Bottom of the lowest band, from local energies, in a hexagonal lattice with space group P6̄2m

A particle in the infinite continuum has H = −∇² + V, where

V = 0.4 C₁ + 0.2 C₂
C₁ = [cos x + cos y + cos(x − y)] cos z
C₂ = [sin(2x − y) − sin(x − 2y) − sin(x + y)] cos z

The coordinates are the phases bᵢ·r of the cell's reciprocal basis, so ∇² = ∂x² + ∂x∂y + ∂y² + 0.5∂z², with energies in units of ħ²b₁²/2m. Reciprocal vectors G = (h, j, l) have integer entries, and |G|² = h² + hj + j² + 0.5l². Bound the least energy E₀, which is measured from V's mean.

Bounds are rounded outwards (lower ones down, upper ones up). Percentages come from the printed numbers.

Term by term V ≥ −(0.4×3 + 0.2×3) = −1.8, and subdividing the cell proves V ≥ v = −1.21. To improve on E₀ ≥ −1.21, write H = (∇ + ∇S)†·(∇ + ∇S) + ε, with S real and periodic. Here ε = V + ∇²S − |∇S|² is the local energy of exp(−S). The first term is nonnegative and annihilates exp(−S), so min ε ≤ E₀ ≤ max ε (Barta).

Build S from C₁ and C₂. Each symmetrized wave C below has −∇²C = tC, so its coefficient in ∇Cᵢ·∇Cⱼ is that in CᵢCⱼ times (tᵢ + tⱼ − t)/2.

wave | t | size at most
C₁ | 1.5 | 3
C₂ | 3.5 | 3
C₃ = cos x + cos y + cos(x − y) | 1 | 3
C₄ = cos 2z | 2 | 1
C₅ = cos(2x − y) + cos(x − 2y) + cos(x + y) | 3 | 3
C₆ = [cos x + cos y + cos(x − y)] cos 2z | 3 | 3
C₇ = cos 2x + cos 2y + cos(2x − 2y) | 4 | 3
C₈ = [cos(2x − y) + cos(x − 2y) + cos(x + y)] cos 2z | 5 | 3
C₉ = [cos 2x + cos 2y + cos(2x − 2y)] cos 2z | 6 | 3
C₁₀ = sin(3x − 2y) + sin(3x − y) − sin(2x − 3y) − sin(2x + y) − sin(x − 3y) − sin(x + 2y) | 7 | 6
C₁₁ = cos 3x + cos 3y + cos(3x − 3y) | 9 | 3
C₁₂ = [sin(3x − 2y) + sin(3x − y) − sin(2x − 3y) − sin(2x + y) − sin(x − 3y) − sin(x + 2y)] cos 2z | 9 | 6
C₁₃ = [cos 3x + cos 3y + cos(3x − 3y)] cos 2z | 11 | 3
C₁₄ = cos(4x − 2y) + cos(2x − 4y) + cos(2x + 2y) | 12 | 3
C₁₅ = [cos(4x − 2y) + cos(2x − 4y) + cos(2x + 2y)] cos 2z | 14 | 3

C₁² = 3/4 + (1/2) C₃ + (3/4) C₄ + (1/2) C₅ + (1/2) C₆ + (1/4) C₇ + (1/2) C₈ + (1/4) C₉, so |∇C₁|² = 9/8 + (1/2) C₃ + (3/8) C₄ − (1/8) C₇ − (1/2) C₈ − (3/8) C₉
C₁C₂ = (1/4) C₁₀ + (1/4) C₁₂, so ∇C₁·∇C₂ = −(1/4) C₁₀ − (1/2) C₁₂
C₂² = 3/4 + (3/4) C₄ − (1/2) C₅ − (1/2) C₈ + (1/2) C₁₁ + (1/2) C₁₃ − (1/4) C₁₄ − (1/4) C₁₅, so |∇C₂|² = 21/8 + (15/8) C₄ − C₅ − (1/2) C₈ − (1/2) C₁₁ − C₁₃ + (5/8) C₁₄ + (7/8) C₁₅

For S = s₁C₁ + s₂C₂, ε has mean −1.125 s₁² − 2.625 s₂², and its terms include C₁ times 0.4 − 1.5 s₁ and C₂ times 0.2 − 3.5 s₂.

The coefficients 4/15 and 2/35 would make ∇²S cancel V. Tuned for a term-by-term estimate, S = 0.26 C₁ + 0.057 C₂ gives
ε = −0.084578625 + 0.01 C₁ + 0.0005 C₂ − 0.0338 C₃ − 0.031441875 C₄ + 0.003249 C₅ + 0.00845 C₇ + 0.0354245 C₈ + 0.02535 C₉ + 0.00741 C₁₀ + 0.0016245 C₁₁ + 0.01482 C₁₂ + 0.003249 C₁₃ − 0.002030625 C₁₄ − 0.002842875 C₁₅.
The waves add up to at most 0.54439 in size, so E₀ ≥ −0.6290.

Tuned for the true minimum, S = 0.23 C₁ + 0.045 C₂ gives
ε = −0.064828125 + 0.055 C₁ + 0.0425 C₂ − 0.02645 C₃ − 0.023634375 C₄ + 0.002025 C₅ + 0.0066125 C₇ + 0.0274625 C₈ + 0.0198375 C₉ + 0.005175 C₁₀ + 0.0010125 C₁₁ + 0.01035 C₁₂ + 0.002025 C₁₃ − 0.001265625 C₁₄ − 0.001771875 C₁₅.
At (0, π/2, 0), ε ≈ −0.2569, and subdivision proves −0.2668 ≤ ε ≤ 0.166 everywhere.

Since min ε is concave in S, it can be maximized numerically, and then proved by subdivision. The listed waves join S in order of their terms' sizes in the last ε above. The shortfall is measured from the upper end of −0.09385 ≤ E₀ ≤ −0.09384, which Ritz's method and a Schur complement give in 630 fully symmetric functions (the ground state is positive, so it has that symmetry).

waves in S | rounded coefficients of C₁, C₂ | E₀ ≥ | relative shortfall | time
C₁ and C₂ | 0.23, 0.045 | −0.2665 | 184% | 63 ms
+ C₃, C₈ | 0.25, 0.046 | −0.2151 | 129% | 0.2 s
+ C₉, C₁₀, C₁₂ | 0.26, 0.055 | −0.1717 | 83% | 0.8 s
+ C₄, C₅, C₆, C₇, C₁₁, C₁₃, C₁₄, C₁₅ | 0.26, 0.055 | −0.1292 | 38% | 0.7 s
+ 15 more from the previous row's ε | 0.26, 0.056 | −0.1085 | 16% | 1.1 s

Second-order perturbation theory gives −0.4²×(3/4)/1.5 − 0.2²×(3/4)/3.5 ≈ −0.08857, which is provably too high, by about 5.6% of |E₀|.

Scale V by λ, and compare the first row's bound and relative shortfall with those of the Schur complement on the 10 functions of least t, which lowers λV among the rest to a floor proved afresh for each λ. Barta's bounds use the unrounded coefficients.

λ | E₀ at most | floor of λV | rounded coefficients in S | Barta | Schur
0.25 | −0.00555182 | −0.301 | 0.065, 0.014 | −0.01969 (255%) | −0.00555205 (0.0041%)
1 | −0.09384 | −1.21 | 0.23, 0.045 | −0.2665 (184%) | −0.09418 (0.36%)
4 | −1.86 | −4.81 | 0.60, 0.11 | −2.31 (24%) | −2.25 (21%)
16 | −12.98 | −19.3 | 1.3, 0.23 | −13.45 (3.6%) | −18.6 (43%)

Barta's bound is the higher only at λ = 16.